Bose–Bose mixture on the simple cubic lattice at filling 1/2 + 1/4

Each site of the infinite simple cubic lattice holds any number of bosons a and b, with n = n_a + n_b. A site has 6 neighbours.
H = −Σ_⟨ij⟩ K_ij + Σ u_i, with K_ij = a_i†a_j + b_i†b_j + h.c. and u = 5n_a(n_a − 1) + 5n_b(n_b − 1) − 5n_a n_b.
Bound e, the lowest energy per site at mean density ⟨n_a⟩ = 1/2 and ⟨n_b⟩ = 1/4.

Bounds and percentage ranges are rounded outwards (lower ends down, upper ends up). Gaps and other percentages come from the printed numbers.

Anderson's bound writes H as a sum of overlapping cluster Hamiltonians h, each at least its lowest level. A chemical potential handles the density: replacing u by v = u + 4.5n_a + 8.76n_b shifts e by 4.44. Each h conserves N = Σ n, so small N can be diagonalized (levels at or near the minimum are rounded down, to certified floors). For the tail of large N, h is bounded by a sum of one-site floors, since ±K_ij ≤ n_i + n_j, and minimizing over the composition gives u ≥ (5/4)n² − 5n. Of the coefficients of n_a and n_b, the lower is used for n.
A bond has h = −K₁₂ + (1/6)(v₁ + v₂). On |a, b⟩, |ab, 0⟩ (symmetrized) it is [2.21, −2; −2, 413/300]. For N = 0…4 the lowest levels, with their (N_a, N_b), are 0, −0.2501 (1, 0), −0.2497 (1, 1), −0.25 (2, 1), 0.04 (2, 2), and none is below 0.431 from there to N = 10. For whole n the floor is (5/24)n² − (13/12)n ≥ n − 125/24 on each end, so h ≥ N − 125/12, which is at least 0.5833 from N = 11 on. So e ≥ −4.44 + 3 × (−0.2501) ≥ −5.191.

Trial states bound e from above. The best Gutzwiller product of one-site states that was found has probabilities P(0), P(1), … ≈ 0.455, 0.370, 0.146, 0.026, 0.003, <0.001, … with |⟨a⟩| = 0.67 and |⟨b⟩| = 0.48. From its unrounded amplitudes, on-site energy −0.2882 and hopping −4.0457 give e ≤ −4.333. Products of clusters of 2 sites, holding 1/6 of the bonds, give −4.341.

In the table, a cluster's bonds first have equal weights within a class, each with its share of its ends. Then each u, n_a, n_b and bond gets its own weight. The chemical potential is optimized for every entry. Sectors up to the listed N are certified one by one, on symmetric states, which hold the lowest level by Perron–Frobenius. Gaps from the reweighted bounds to −4.341 are relative to T = 4.05, the size of the hopping energy in the cluster product.
clusters | sites | N ≤ | states in the largest sector | e ≥ (equal) | e ≥ (reweighted) | gap | seconds
bonds | 2 | 18 | 50 | −5.190 | −5.190 | 21% | 0.5
pairs of adjacent bonds | 3 | 17 | 1250 | −4.918 | −4.914 | 14% | 5
4-rings | 4 | 22 | 17003 | −4.851 | −4.851 | 13% | 54

At the optimum the 4-site cluster has N = 3, and P(n) ≈ 0.436, 0.391, 0.159, 0.014, <0.001, …, against 0.455, 0.370, 0.147, 0.026, 0.002, <0.001, … in the cluster product. Thus −4.851 ≤ e ≤ −4.341, and the Gutzwiller bound is too high by 0.19% to 13% of T.

With the hopping scaled by s, using reweighted bonds:
s | e ≥ | Gutzwiller e ≤
1/4 | −1.977 | −1.677
1/2 | −3.001 | −2.429
3/4 | −4.086 | −3.345
5/4 | −6.302 | −5.361
3/2 | −7.419 | −6.412
2 | −9.658 | −8.556
As e is concave in s, the true hopping energy at s = 1 is at least (−9.658 + 4.341)/1 = −5.317 and at most (−4.341 + 1.977)/0.75 = −3.152.